Choosing operators to bound an observable: 6 electrons in 5 orbitals of 1,3,5-triazine with its C5–H9 bond stretched to 1.25 Å

1,3,5-triazine (C₃H₃N₃, SMILES c1ncncn1, with its heavy atoms numbered from the left), with its C5–H9 bond stretched from 1.08 to 1.25 Å. Bond lengths in Å: N4–C5, C5–N6, C1–N6 1.32. We keep 6 electrons in 5 localized RHF/6-31G orbitals, and freeze the other 36. Filled in the mean field: 1 = σ(C5–H9), 2 = sp(N6), 3 = π(C1–N6–C5). Empty: 4 = π*(N4–C5–N6), 5 = σ*(C5–H9).

Let a_p and b_p remove an up and a down electron from orbital p, and E_pq = a_p†a_q + b_p†b_q. Then H = Σ h_pq E_pq + ½ Σ (pq|rs) (E_pq E_rs − δ_qr E_ps) is defined by these rounded integrals, with h_pq = h_qp and (pq|rs) = (qp|rs) = (rs|pq). Any others are set to zero. That can drop small repulsion integrals, apart from their mean field, which we add to h. With that and the rounding, this H is only a model of the active space. Energies are in millihartree.
h11 = −2441, h22 = −2772, h33 = −2470, h44 = −1958, h55 = −1712, h12 = −56, h15 = −208, h25 = 44, h34 = −141
(11|11) = 652, (11|22) = 270, (11|33) = 289, (11|44) = 409, (11|55) = 613, (22|22) = 753, (22|33) = 480, (22|44) = 362, (22|55) = 267, (33|33) = 460, (33|44) = 379, (33|55) = 286, (44|44) = 480, (44|55) = 400, (55|55) = 624
(12|12) = 2, (13|13) = 7, (14|14) = 30, (15|15) = 163, (23|23) = 38, (24|24) = 19, (25|25) = 6, (34|34) = 80, (35|35) = 5, (45|45) = 21
(11|12) = −10, (11|15) = 22, (11|25) = 18, (11|34) = −72, (22|12) = 8, (22|15) = 39, (22|25) = −43, (22|34) = 115, (33|12) = 7, (33|15) = 57, (33|25) = −15, (33|34) = 64, (44|12) = 4, (44|15) = 103, (44|34) = −37, (55|12) = −10, (55|15) = −7, (55|25) = 21, (55|34) = −67
(12|15) = 9, (12|34) = 2, (13|14) = −14, (13|35) = 5, (13|45) = −11, (14|23) = −3, (14|24) = −4, (14|35) = −10, (14|45) = 23, (15|25) = −7, (15|34) = −28, (23|24) = 25, (23|35) = −2, (23|45) = −3, (24|45) = −4, (25|34) = −13, (35|45) = −9

E₀ is the lowest energy of this finite-basis H for 6 electrons with total spin 0. ⟨H⟩ is linear in the moments γ_pq = ⟨E_pq⟩ and Γ(pq|rs) = ⟨E_pq E_rs⟩ − δ_qr γ_ps, the spin-free one- and two-electron reduced density matrices (RDMs). As H is real, we can take the state to be real, with γ_pq = γ_qp and Γ(pq|rs) = Γ(rs|pq) = Γ(qp|sr). Minimizing ⟨H⟩ over all values of the moments that meet a chosen set of necessary conditions is a semidefinite program, and gives a lower bound (the variational 2-RDM method, or bootstrap).

Our operators are the excitations E_pq, the triplet excitations M_pq = √6 b_p†a_q, the singlet pairs S_pq = b_q a_p + b_p a_q, the triplet pairs T_pq = √6 a_q a_p, the hole pairs S† and T†, and c_p = √2 a_p and c†. The square roots only clear fractions. Averaging a state over all directions of its spin leaves γ and Γ unchanged, so we always do so, for trial states too. Then γ and Γ determine the averages of our operators' products. Normal ordering gives
⟨E_pq†E_rs⟩ = δ_pr γ_qs + Γ(qp|rs)
⟨M_pq†M_rs⟩ = 3δ_pr γ_qs − Γ(qp|rs) − 2Γ(qs|rp)
⟨S_pq†S_rs⟩ = Γ(pr|qs) + Γ(ps|qr)
⟨T_pq†T_rs⟩ = Γ(pr|qs) − Γ(ps|qr)
For holes, add 2δ_pq w_rs + 2δ_rs w_pq − δ_ps w_rq − δ_rq w_ps to each Γ(pq|rs), where w = δ − γ.

The N-representability conditions that we impose are:
- Sum rules, two for the number of electrons and one for the total spin: Σ γ_pp = 6, Σ_r Γ(pq|rr) = 5γ_pq and Σ_r Γ(pr|rq) = −γ_pq.
- Box bounds: 0 ≤ γ_pp ≤ 2, 0 ≤ Γ(pp|qq) ≤ 4, and any other γ is within ±1 and Γ within ±2.
- ⟨A†A⟩ ≥ 0 for each single operator A above.
- The square O†O has ⟨O†O⟩ ≥ 0 for every real combination O of the operators in a chosen basis, so that their moment matrix ⟨A†B⟩ is positive semidefinite. It has a block for each type of operator, and the constant 1 counts as type E. Complete blocks give the P (S, T), Q (S†, T†) and G (E, M) conditions.

This H is small enough to diagonalize, so we do that first. To make a trial state, we take the main kets of the exact lowest state, and optimize and round their amplitudes. This trial state, which we don't normalize, gives an upper bound. In its kets, pq creates the singlet pair a_p†b_q† + a_q†b_p†, and pp creates a_p†b_p†.
ψ = 100|11 22 33⟩ − 11|22 33 55⟩ − 8|11 22 44⟩ − 2|22 33 44⟩ − |11 22 34⟩ + |11 25 34⟩ − |12 33 55⟩ − |13 22 45⟩ + |15 22 34⟩ + |22 44 55⟩
Its energy is U ≈ −9466.489, and its correlation energy, counted from its first ket, is 27. The orbitals hold 1.97, 2.00, 1.99, 0.02 and 0.03 electrons, each rounded separately. By the gap we mean U minus the lower bound, and by a gain or loss a rise or fall of the lower bound. We also solve with complete blocks beforehand, and use that bound and E₀ to judge our progress and decide when to stop.

We want to bound X = γ55 in the lowest state with this number and spin. It is the number of electrons in orbital 5, and is 0.026 in ψ. That lowest state has ⟨H⟩ ≤ U, so we add that to the conditions, and find the least and the greatest X that they allow. We start from 21 operators, add 21 by a greedy search for the energy's bound, and drop 6 that add little to it. That gives this basis:
Block E: 1, E11, E15, E21, E22, E25, E34, E43, E44, E51, E55
Block M: M11, M14, M15, M21, M23, M24, M32, M34, M35, M44, M45, M51, M55
Block S: all but S13, S14, S23, S24, S35 and S45
Block S†: S11†, S15†, S55†

We first find the interval that complete blocks allow, so that we can stop if ours gets nearly as narrow. At each step we look for single operators or groups of up to three that would rule out the solution at either end, and shortlist them by cheap estimates that use ψ. We try each candidate by solving for both ends again, and keep the one that narrows the interval most per operator. Those that we show or work through are picked afterwards: the winner, the best for each end and for the energy, and a sample that favours the better ones. We give each with the lowest eigenvalue that its block would have at each end's solution, and with what it would gain for the energy's own lower bound. The ends are rounded outwards, and their rises and falls follow from the rounded ends. Choices are made before rounding, and ties or very near ties are broken arbitrarily. Gains, losses and computed bounds follow from the rounded gaps, so a very small gain or loss shows as zero. Moments, matrix entries, weights and other diagnostics are each rounded from unrounded values, so they can disagree in the last digits, or show as zero when small. Numbers are computed in floating point unless they are called proved. Proved bounds are also rounded outwards, and the proof rounds U up. By the minimizer we mean the optimal moments, taken near their analytic centre if they aren't unique.

Step 1. Now 0.0003 ≤ X ≤ 0.1263, and the gap is 20.01. We try 22 candidates, and show 7.
The solution with the greatest X has Γ(13|13) = −1.49 (0.00 in ψ; coefficient 7 in ⟨H⟩, counting every term with this moment), γ11 = 1.90, γ33 = 1.96, Γ(11|33) = 3.76 and Γ(13|31) = −1.86. For O = M13 − M31,
⟨O†O⟩ = [3γ33 − 2Γ(11|33) − Γ(13|31)] + [3γ11 − 2Γ(11|33) − Γ(13|31)] + 6Γ(13|13) = 0.22 + 0.04 − 8.94 = −8.68, against 0.13 in ψ.
add | eigenvalue at the least X | at the greatest | rise of the least X | fall of the greatest | gain for the energy
E12 | −0.38 | −0.69 | 0.0000 | 0.0047 | 0.67
M13, M31 | −5.8 | −4.5 | 0.0017 | 0.0230 | 7.60
M22 | −0.0026 | −0.068 | 0.0000 | 0.0089 | 1.14
M33 | −0.0020 | −0.082 | 0.0000 | 0.0089 | 1.14
M41 | −0.046 | −0.045 | 0.0003 | 0.0008 | 0.13
M54 | −0.0088 | −0.048 | 0.0000 | 0.0008 | 0.26
S34† | −0.089 | −0.17 | 0.0000 | 0.0023 | 0.82
We keep M13 and M31.

Step 2. Now 0.0020 ≤ X ≤ 0.1033, and the gap is 12.41. We try 21 candidates, and show 7.
The solution with the greatest X has Γ(14|35) = 0.29 (0.00 in ψ; coefficient −20 in ⟨H⟩) and Γ(33|44) = 0.026 (0.003 in ψ). For A = M34, B = M43 and C = M51,
⟨A†A⟩ = 3γ44 − 2Γ(33|44) − Γ(34|43) = 0.101
⟨A†B⟩ = −3Γ(34|34) = 0.70, ⟨B†B⟩ = 3γ33 − 2Γ(33|44) − Γ(34|43) = 5.83
⟨A†C⟩ = −2Γ(14|35) − Γ(15|34) = −0.72, ⟨B†C⟩ = −2Γ(13|45) − Γ(15|43) = −0.15, ⟨C†C⟩ = 3γ11 − 2Γ(11|55) − Γ(15|51) = 5.69
So O = A − 0.1B + 0.1C has ⟨O†O⟩ = −0.065, against 0.050 in ψ.
add | at the least | at the greatest | rise | fall | energy
E12 | −2.0 | −1.8 | 0.0010 | 0.0058 | 0.71
M12 | −6.0 | −5.5 | 0.0009 | 0.0052 | 0.36
M25 | −0.12 | −0.40 | 0.0003 | 0.0073 | 1.08
M43 | −0.13 | −0.19 | 0.0036 | 0.0135 | 4.19
M53 | −0.023 | −0.10 | 0.0004 | 0.0007 | 0.17
S25† | 0 | −0.0082 | 0.0000 | 0.0013 | 0.03
T13†, T45† | −0.010 | 0.024 | 0.0004 | 0.0000 | 0.00
We keep M43, which moves an electron from π(C1–N6–C5) to π*(N4–C5–N6) and flips its spin.

Step 3. Now 0.0056 ≤ X ≤ 0.0898, and the gap is 8.22. We try 23 candidates, and show 9.
The solution with the greatest X has Γ(25|25) = −0.36 (0.00 in ψ; coefficient 6 in ⟨H⟩), Γ(25|34) = 0.28 (0.04 in ψ; coefficient −26 in ⟨H⟩), γ22 = 1.98, γ33 = 1.97, γ55 = 0.090, Γ(25|43) = −0.02, Γ(25|52) = −0.041 and Γ(34|43) = −0.01. For O = E25 + 0.2 E52 − 0.1 E43,
⟨O†O⟩ = [γ55 + Γ(25|52)] + 0.04[γ22 + Γ(25|52)] + 0.01[γ33 + Γ(34|43)] + 0.4Γ(25|25) − 0.2Γ(25|34) − 0.04Γ(25|43) = 0.049 + 0.078 + 0.020 − 0.144 − 0.056 + 0.001 = −0.052, against 0.092 in ψ.
add | at the least | at the greatest | rise | fall | energy
E12 | −1.6 | −1.8 | 0.0008 | 0.0039 | 0.19
E23, E54 | −0.019 | −0.13 | 0.0001 | 0.0021 | 0.29
E52 | −0.0071 | −0.10 | 0.0011 | 0.0118 | 1.62
M12 | −4.9 | −5.5 | 0.0008 | 0.0033 | 0.05
M33 | −0.0093 | −0.039 | 0.0006 | 0.0053 | 0.93
M41 | −0.011 | −0.090 | 0.0001 | 0.0015 | 0.08
M42 | −0.0063 | −0.10 | 0.0000 | 0.0042 | 0.08
S34† | −0.015 | −0.028 | 0.0001 | 0.0017 | 0.17
S44† | −0.0055 | −0.039 | 0.0002 | 0.0059 | 0.41
We keep E52, which moves an electron from sp(N6) to σ*(C5–H9).

Step 4. Now 0.0067 ≤ X ≤ 0.0780, and the gap is 6.60. We try 21 candidates, and show 7.
The solution with the least X has Γ(12|12) = −1.07 (0.00 in ψ; coefficient 2 in ⟨H⟩), γ11 = 1.99, γ22 = 2.00, Γ(11|22) = 3.98 and Γ(12|21) = −1.99. For O = M12 − M21,
⟨O†O⟩ = [3γ22 − 2Γ(11|22) − Γ(12|21)] + [3γ11 − 2Γ(11|22) − Γ(12|21)] + 6Γ(12|12) = 0.03 + 0.00 − 6.42 = −6.39, against 0.08 in ψ.
add | at the least | at the greatest | rise | fall | energy
E12 | −1.1 | −0.10 | 0.0006 | 0.0017 | 0.26
M12 | −3.2 | −0.30 | 0.0006 | 0.0008 | 0.15
M33 | −0.0075 | −0.032 | 0.0004 | 0.0038 | 0.39
M22 | −0.0075 | −0.026 | 0.0004 | 0.0038 | 0.39
M25 | −0.077 | −0.26 | 0.0002 | 0.0038 | 0.51
M42 | −0.0052 | −0.024 | 0.0000 | 0.0010 | 0.08
S34† | −0.016 | −0.020 | 0.0001 | 0.0011 | 0.11
We keep M33, which flips the spin in π(C1–N6–C5).

Step 5. Now 0.0071 ≤ X ≤ 0.0742, and the gap is 6.21. We try 21 candidates, and show 6.
The solution with the least X has Γ(12|12) = −1.03 (0.00 in ψ; coefficient 2 in ⟨H⟩), γ11 = 1.99, γ22 = 2.00 and Γ(12|21) = −1.99. For O = E12 + E21,
⟨O†O⟩ = [γ22 + Γ(12|21)] + [γ11 + Γ(12|21)] + 2Γ(12|12) = 0.01 + 0.00 − 2.06 = −2.05, against 0.03 in ψ.
add | at the least | at the greatest | rise | fall | energy
E12 | −1.0 | −0.083 | 0.0007 | 0.0008 | 0.20
E13, E23, E54 | −0.021 | −0.13 | 0.0001 | 0.0043 | 0.52
M25 | −0.079 | −0.26 | 0.0003 | 0.0030 | 0.40
M53 | −0.0062 | −0.028 | 0.0000 | 0.0002 | 0.02
S22† | −2.1 | −0.20 | 0.0006 | 0.0007 | 0.17
T14†, T24†, T35† | −0.020 | −0.13 | 0.0002 | 0.0025 | 0.35
We keep M25, which moves an electron from σ*(C5–H9) to sp(N6) and flips its spin.

Step 6. Now 0.0074 ≤ X ≤ 0.0712, and the gap is 5.81. We try 19 candidates, and show 10.
The solution with the least X has γ55 = 0.007 (0.026 in ψ). For A = E45 and B = E31,
⟨A†A⟩ = γ55 + Γ(45|54) = 0.0029
⟨A†B⟩ = Γ(13|45) = 0.0135, ⟨B†B⟩ = γ11 + Γ(13|31) = 0.018
So O = A − 0.6B has ⟨O†O⟩ = −0.0068, against 0.018 in ψ.
add | at the least | at the greatest | rise | fall | energy
E12 | −1.0 | −0.031 | 0.0006 | 0.0009 | 0.21
E31, E45 | −0.0049 | −0.016 | 0.0003 | 0.0010 | 0.22
M42 | −0.0025 | −0.018 | 0.0000 | 0.0009 | 0.06
M53 | −0.0064 | −0.025 | 0.0001 | 0.0011 | 0.25
M54 | −0.0030 | −0.026 | 0.0000 | 0.0011 | 0.15
S13, S45 | −0.0018 | −0.019 | 0.0000 | 0.0009 | 0.10
S12† | −0.0013 | −0.0011 | 0.0000 | 0.0000 | 0.02
S33† | 0.0008 | −0.025 | 0.0000 | 0.0002 | 0.03
S44† | −0.0059 | −0.010 | 0.0001 | 0.0004 | 0.06
T24†, T35† | −0.0028 | 0.0080 | 0.0002 | 0.0000 | 0.00
We keep E12, which moves an electron from sp(N6) to σ(C5–H9).

Step 7. Now 0.0080 ≤ X ≤ 0.0703, and the gap is 5.60. We try 17 candidates, and show 10.
The solution with the greatest X has Γ(15|15) = −0.34 (−0.22 in ψ; coefficient 163 in ⟨H⟩) and Γ(11|11) = 1.93 (1.97 in ψ). For A = S22†, B = S11† and C = S55†,
⟨A†A⟩ = 4 − 4γ22 + 2Γ(22|22) = 0
⟨A†B⟩ = 2Γ(12|12) = −0.014, ⟨B†B⟩ = 4 − 4γ11 + 2Γ(11|11) = 0.127
⟨A†C⟩ = 2Γ(25|25) = −0.09, ⟨B†C⟩ = 2Γ(15|15) = −0.67, ⟨C†C⟩ = 4 − 4γ55 + 2Γ(55|55) = 3.85
So O = A + 0.8B + 0.2C has ⟨O†O⟩ = −0.038, against 0.050 in ψ.
add | at the least | at the greatest | rise | fall | energy
M41 | −0.022 | −0.043 | 0.0001 | 0.0005 | 0.09
M42 | −0.010 | −0.016 | 0.0001 | 0.0012 | 0.19
M53 | −0.0085 | −0.025 | 0.0002 | 0.0011 | 0.26
S13, S45 | −0.0023 | −0.019 | 0.0000 | 0.0010 | 0.10
S12† | −0.0013 | −0.00048 | 0.0000 | 0.0000 | 0.00
S22† | −0.00066 | −0.026 | 0.0000 | 0.0004 | 0.05
S22†, S33†, S44† | −0.046 | −0.10 | 0.0022 | 0.0074 | 1.36
S25† | 0.0007 | −0.00069 | 0.0000 | 0.0000 | 0.00
S34†, S44† | −0.028 | −0.031 | 0.0008 | 0.0012 | 0.29
S44† | −0.011 | −0.0063 | 0.0006 | 0.0002 | 0.09
We keep S22†, S33† and S44†.

Step 8. Now 0.0102 ≤ X ≤ 0.0629, and the gap is 4.24. We try 15 candidates, and show 9.
The solution with the least X has γ55 = 0.010 (0.026 in ψ), Γ(13|31) = −1.976 (−1.959 in ψ; coefficient 7 in ⟨H⟩), Γ(13|45) = 0.017 (0.011 in ψ; coefficient −22 in ⟨H⟩), γ11 = 1.989 and Γ(45|54) = −0.005. For O = E45 − 0.8 E31,
⟨O†O⟩ = [γ55 + Γ(45|54)] + 0.64[γ11 + Γ(13|31)] − 1.6Γ(13|45) = 0.0050 + 0.0083 − 0.0272 = −0.0139, against 0.018 in ψ.
add | at the least | at the greatest | rise | fall | energy
E31, E45 | −0.0085 | −0.022 | 0.0008 | 0.0040 | 0.70
M41 | −0.013 | −0.037 | 0.0001 | 0.0006 | 0.13
M53 | −0.0045 | −0.015 | 0.0002 | 0.0008 | 0.17
M54 | −0.0019 | −0.020 | 0.0000 | 0.0003 | 0.03
S13, S45 | −0.0039 | −0.018 | 0.0001 | 0.0014 | 0.15
S12† | −0.0079 | −0.0089 | 0.0007 | 0.0013 | 0.35
S13†, S45† | −0.0042 | −0.018 | 0.0001 | 0.0014 | 0.16
S25† | −0.0015 | −0.0028 | 0.0000 | 0.0005 | 0.04
S34† | −0.014 | −0.020 | 0.0004 | 0.0010 | 0.23
We keep E31 and E45.

Step 9. Now 0.0110 ≤ X ≤ 0.0589, and the gap is 3.54. We try 21 candidates, and show 6.
The solution with the greatest X has Γ(11|22) = 3.88 (3.95 in ψ). For A = S12†, B = S33†, C = S44† and D = S55†,
⟨A†A⟩ = 2 − γ11 − γ22 + Γ(11|22) + Γ(12|21) = 0.002
⟨A†B⟩ = 2Γ(13|23) = 0, ⟨B†B⟩ = 4 − 4γ33 + 2Γ(33|33) = 0.032
⟨A†C⟩ = 2Γ(14|24) = 0.073, ⟨B†C⟩ = 2Γ(34|34) = −0.337, ⟨C†C⟩ = 4 − 4γ44 + 2Γ(44|44) = 3.95
⟨A†D⟩ = 2Γ(15|25) = 0.09, ⟨B†D⟩ = 2Γ(35|35) = −0.09, ⟨C†D⟩ = 2Γ(45|45) = 0.04, ⟨D†D⟩ = 4 − 4γ55 + 2Γ(55|55) = 3.88
So O = A − 0.9B − 0.1C − 0.04D has ⟨O†O⟩ = −0.015, against 0.0067 in ψ.
add | at the least | at the greatest | rise | fall | energy
E14 | −0.0024 | −0.0044 | 0.0002 | 0.0004 | 0.10
E54 | −0.0017 | −0.0087 | 0.0003 | 0.0013 | 0.22
M41 | −0.010 | −0.023 | 0.0004 | 0.0011 | 0.21
M54 | −0.00042 | −0.0052 | 0.0000 | 0.0000 | 0.01
S12† | −0.0076 | −0.010 | 0.0007 | 0.0013 | 0.33
S25† | −0.00010 | −0.00083 | 0.0000 | 0.0001 | 0.01
We keep S12†, which puts a singlet pair into σ(C5–H9) and sp(N6).

Step 10. Now 0.0117 ≤ X ≤ 0.0576, and the gap is 3.21. We try 20 candidates, and show 7.
The solution with the greatest X has γ11 = 1.944 (1.974 in ψ). For A = M11, B = M21 and C = M12,
⟨A†A⟩ = 3γ11 − 3Γ(11|11) = 0.0036
⟨A†B⟩ = −3Γ(11|12) = 0.0016, ⟨B†B⟩ = 3γ11 − 2Γ(11|22) − Γ(12|21) = 0.0052
⟨A†C⟩ = 3γ12 − 3Γ(11|12) = 0.0226, ⟨B†C⟩ = −3Γ(12|12) = −0.012, ⟨C†C⟩ = 3γ22 − 2Γ(11|22) − Γ(12|21) = 0.163
So O = A − 0.6B − 0.2C has ⟨O†O⟩ = −0.0018, against 0.0029 in ψ.
add | at the least | at the greatest | rise | fall | energy
E13, E54 | −0.0069 | −0.019 | 0.0003 | 0.0015 | 0.22
E35 | −0.00026 | −0.00038 | 0.0000 | 0.0000 | 0.00
E54 | −0.0016 | −0.0071 | 0.0002 | 0.0010 | 0.16
M12 | −0.0013 | −0.0038 | 0.0002 | 0.0012 | 0.18
M41 | −0.010 | −0.021 | 0.0002 | 0.0010 | 0.17
S13, S45 | −0.0023 | −0.0070 | 0.0002 | 0.0012 | 0.18
S34† | −0.012 | −0.016 | 0.0004 | 0.0010 | 0.19
We keep M12, which moves an electron from sp(N6) to σ(C5–H9) and flips its spin.

Step 11. Now 0.0119 ≤ X ≤ 0.0564, and the gap is 3.03. We try 21 candidates, and show 6.
The solution with the greatest X has Γ(15|15) = −0.31 (−0.22 in ψ; coefficient 163 in ⟨H⟩) and Γ(11|11) = 1.943 (1.973 in ψ). For A = S34†, B = S11† and C = S55†,
⟨A†A⟩ = 2 − γ33 − γ44 + Γ(33|44) + Γ(34|43) = 0.005
⟨A†B⟩ = 2Γ(13|14) = 0.0129, ⟨B†B⟩ = 4 − 4γ11 + 2Γ(11|11) = 0.107
⟨A†C⟩ = 2Γ(35|45) = 0.002, ⟨B†C⟩ = 2Γ(15|15) = −0.625, ⟨C†C⟩ = 4 − 4γ55 + 2Γ(55|55) = 3.88
So O = A − 0.9B − 0.15C has ⟨O†O⟩ = −0.014, against 0.016 in ψ.
add | at the least | at the greatest | rise | fall | energy
E14 | −0.0025 | −0.0046 | 0.0002 | 0.0005 | 0.09
E54 | −0.0017 | −0.0070 | 0.0003 | 0.0010 | 0.16
M41 | −0.010 | −0.020 | 0.0003 | 0.0010 | 0.16
S13, S14, S45 | −0.0024 | −0.0069 | 0.0003 | 0.0014 | 0.18
S34† | −0.012 | −0.016 | 0.0005 | 0.0010 | 0.19
T25†, T34† | −0.00091 | −0.016 | 0.0000 | 0.0000 | 0.00
We keep S34†, which puts a singlet pair into π(C1–N6–C5) and π*(N4–C5–N6).

Step 12. Now 0.0124 ≤ X ≤ 0.0554, and the gap is 2.838. We try 21 candidates, and show 6.
The solution with the greatest X has Γ(11|33) = 3.86 (3.92 in ψ). For A = S13† and B = S45†,
⟨A†A⟩ = 2 − γ11 − γ33 + Γ(11|33) + Γ(13|31) = 0.0031
⟨A†B⟩ = Γ(14|35) + Γ(15|34) = 0.145, ⟨B†B⟩ = 2 − γ44 − γ55 + Γ(44|55) + Γ(45|54) = 1.93
So O = A − 0.1B has ⟨O†O⟩ = −0.0066, against 0.010 in ψ.
add | at the least | at the greatest | rise | fall | energy
E35 | −0.00029 | −0.00059 | 0.0000 | 0.0000 | 0.002
E42 | −0.000002 | −0.000027 | 0.0000 | 0.0000 | 0.001
E54 | −0.0010 | −0.0037 | 0.0001 | 0.0006 | 0.090
M41 | −0.0058 | −0.012 | 0.0001 | 0.0007 | 0.114
S13†, S45† | −0.0034 | −0.0078 | 0.0004 | 0.0015 | 0.239
T25†, T34† | −0.00068 | −0.015 | 0.0000 | 0.0001 | 0.005
We keep S13† and S45†.

Step 13. Now 0.0128 ≤ X ≤ 0.0539, and the gap is 2.599. We try 23 candidates, and show 11.
The solution with the greatest X has γ55 = 0.054 (0.026 in ψ). For A = T25† and B = T34†,
⟨A†A⟩ = 6 − 3γ22 − 3γ55 + Γ(22|55) − Γ(25|52) = 0
⟨A†B⟩ = Γ(23|54) − Γ(24|53) = 0.015, ⟨B†B⟩ = 6 − 3γ33 − 3γ44 + Γ(33|44) − Γ(34|43) = 0
So O = A − B has ⟨O†O⟩ = −0.030, against 0.0006 in ψ.
add | at the least | at the greatest | rise | fall | energy
E35 | −0.00013 | −0.00012 | 0.0000 | 0.0000 | 0.003
E41 | −0.00033 | −0.00075 | 0.0001 | 0.0002 | 0.033
E54 | −0.00011 | −0.000011 | 0.0000 | 0.0000 | 0.000
M41 | −0.00068 | −0.0011 | 0.0000 | 0.0000 | 0.002
M42, M53 | −0.0015 | −0.0037 | 0.0001 | 0.0005 | 0.051
M54 | −0.0010 | −0.0083 | 0.0000 | 0.0001 | 0.018
S23† | −0.00019 | −0.0021 | 0.0000 | 0.0000 | 0.004
S25† | −0.0012 | −0.0036 | 0.0001 | 0.0005 | 0.061
T12†, T34† | −0.010 | −0.00082 | 0.0001 | 0.0000 | 0.002
T23†, T45† | −0.00081 | −0.0026 | 0.0002 | 0.0006 | 0.086
T25†, T34† | −0.00072 | −0.015 | 0.0000 | 0.0000 | 0.005
We keep S25†, which puts a singlet pair into sp(N6) and σ*(C5–H9).

Step 14. Now 0.0129 ≤ X ≤ 0.0534, and the gap is 2.538. We try 22 candidates, and show 5.
The solution with the greatest X has this moment matrix. For A = T23† and B = T45†,
⟨A†A⟩ = 6 − 3γ22 − 3γ33 + Γ(22|33) − Γ(23|32) = 0
⟨A†B⟩ = Γ(24|35) − Γ(25|34) = −0.107, ⟨B†B⟩ = 6 − 3γ44 − 3γ55 + Γ(44|55) − Γ(45|54) = 5.79
So O = A + 0.02B has ⟨O†O⟩ = −0.0020, against 0.00059 in ψ.
add | at the least | at the greatest | rise | fall | energy
E41 | −0.00033 | −0.00075 | 0.0000 | 0.0002 | 0.034
E54 | −0.000022 | −0.0012 | 0.0000 | 0.0000 | 0.002
M53 | −0.00088 | −0.0025 | 0.0000 | 0.0002 | 0.016
T15, T34 | −0.010 | −0.018 | 0.0000 | 0.0000 | 0.006
T23†, T45† | −0.00070 | −0.0020 | 0.0001 | 0.0005 | 0.071
We keep T23† and T45†.

Step 15. Now 0.0130 ≤ X ≤ 0.0529, and the gap is 2.467. We try 22 candidates, and show 8.
The solution with the greatest X has γ55 = 0.053 (0.026 in ψ) and Γ(13|54) = 0.013 (0.001 in ψ; coefficient −22 in ⟨H⟩). For A = T34† and B = T15†,
⟨A†A⟩ = 6 − 3γ33 − 3γ44 + Γ(33|44) − Γ(34|43) = 0
⟨A†B⟩ = Γ(13|54) − Γ(14|53) = 0.025, ⟨B†B⟩ = 6 − 3γ11 − 3γ55 + Γ(11|55) − Γ(15|51) = 0.003
So O = A − 0.9B has ⟨O†O⟩ = −0.043, against 0.0009 in ψ.
add | at the least | at the greatest | rise | fall | energy
E41 | −0.00033 | −0.00077 | 0.0001 | 0.0002 | 0.035
E54 | −0.000041 | −0.0018 | 0.0000 | 0.0000 | 0.003
M42 | −0.0024 | −0.0038 | 0.0000 | 0.0002 | 0.015
M53 | −0.0013 | −0.0032 | 0.0001 | 0.0004 | 0.032
S13, S23, S45 | −0.00069 | −0.0023 | 0.0000 | 0.0004 | 0.026
S23† | −0.0020 | −0.0054 | 0.0002 | 0.0007 | 0.081
T12†, T34† | −0.013 | −0.0024 | 0.0001 | 0.0000 | 0.007
T15†, T34† | −0.012 | −0.023 | 0.0000 | 0.0001 | 0.010
We keep S23†, which puts a singlet pair into sp(N6) and π(C1–N6–C5).

Step 16. Now 0.0132 ≤ X ≤ 0.0522, and the gap is 2.386. We try 21 candidates, and show 10.
The solution with the greatest X has Γ(14|53) = −0.012 (0.000 in ψ; coefficient −20 in ⟨H⟩), Γ(35|53) = −0.047 (−0.025 in ψ; coefficient 5 in ⟨H⟩), γ44 = 0.020, γ55 = 0.052 and Γ(14|41) = −0.016. For O = E14 + E35,
⟨O†O⟩ = [γ44 + Γ(14|41)] + [γ55 + Γ(35|53)] + 2Γ(14|53) = 0.0040 + 0.0050 − 0.0240 = −0.0150, against 0.0014 in ψ.
add | at the least | at the greatest | rise | fall | energy
E13 | −0.00030 | −0.000027 | 0.0000 | 0.0000 | 0.001
E14, E35 | −0.0037 | −0.0075 | 0.0001 | 0.0003 | 0.035
E41 | −0.00035 | −0.00081 | 0.0001 | 0.0003 | 0.037
M42 | −0.00090 | −0.0018 | 0.0000 | 0.0001 | 0.006
M54 | −0.0014 | −0.0037 | 0.0001 | 0.0002 | 0.014
S24† | −0.00022 | −0.00076 | 0.0001 | 0.0002 | 0.020
S24†, S35† | −0.00039 | −0.0017 | 0.0001 | 0.0006 | 0.057
S35† | −0.00012 | −0.00049 | 0.0001 | 0.0002 | 0.014
T15, T34 | −0.011 | −0.021 | 0.0000 | 0.0001 | 0.008
T12†, T15†, T34† | −0.015 | −0.024 | 0.0001 | 0.0001 | 0.015
We keep E41, which moves an electron from σ(C5–H9) to π*(N4–C5–N6).

Step 17. Now 0.0133 ≤ X ≤ 0.0519, and the gap is 2.349. We try 21 candidates, and show 7.
The solution with the greatest X has Γ(22|34) = −0.064 (−0.036 in ψ; coefficient 230 in ⟨H⟩). For A = S24†, B = S23† and C = S35†,
⟨A†A⟩ = 2 − γ22 − γ44 + Γ(22|44) + Γ(24|42) = 0.0008
⟨A†B⟩ = −γ34 + Γ(22|34) + Γ(23|42) = −0.0012, ⟨B†B⟩ = 2 − γ22 − γ33 + Γ(22|33) + Γ(23|32) = 0.0002
⟨A†C⟩ = Γ(23|45) + Γ(25|43) = −0.0045, ⟨B†C⟩ = −γ25 + Γ(23|35) + Γ(25|33) = 0.0008, ⟨C†C⟩ = 2 − γ33 − γ55 + Γ(33|55) + Γ(35|53) = 0.014
So O = A + 0.7B + 0.3C has ⟨O†O⟩ = −0.0019, against 0.00079 in ψ.
add | at the least | at the greatest | rise | fall | energy
E54 | −0.000034 | −0.0016 | 0.0000 | 0.0000 | 0.002
M42 | −0.00087 | −0.0018 | 0.0000 | 0.0001 | 0.006
M52 | −0.000054 | −0.00055 | 0.0000 | 0.0001 | 0.010
S14† | −0.00013 | −0.00069 | 0.0000 | 0.0001 | 0.013
S24†, S35† | −0.00038 | −0.0017 | 0.0001 | 0.0005 | 0.056
T12†, T15†, T34† | −0.014 | −0.022 | 0.0000 | 0.0001 | 0.014
T35† | −0.00014 | −0.000043 | 0.0000 | 0.0000 | 0.003
We keep S24† and S35†.

We have added 24 operators. We stop here to keep the program small. A greedy search for the energy's bound, in which we allow larger groups, would have added E31, E45, E52, M12, M13, M25, M31, M33, M41, M43, S12†, S13†, S22†, S25†, S33†, S34†, S44†, S45†, T13†, T14†, T23†, T24†, T35† and T45† instead.
basis | least X | greatest X | energy's gap
chosen for X | 0.013 | 0.052 | 2.293
chosen for the energy | 0.013 | 0.052 | 2.308
complete | 0.015 | 0.048 | 1.689

For a proof, we bound H + fX from below with our basis, where 1/|f| is about the multiplier of the energy condition at each end. The certificates, rounded to rational numbers and verified in exact arithmetic, prove that in every state with this number and spin:
⟨H⟩ + 360X ≥ −9461.66, so ⟨H⟩ ≤ −9466.48 gives X ≥ 0.013.
⟨H⟩ − 180X ≥ −9475.74, so ⟨H⟩ ≤ −9466.48 gives X ≤ 0.052.
So we have proved 0.013 ≤ X ≤ 0.052 in the lowest state of this H with this number and spin. The exact state from our earlier diagonalization has X ≈ 0.028.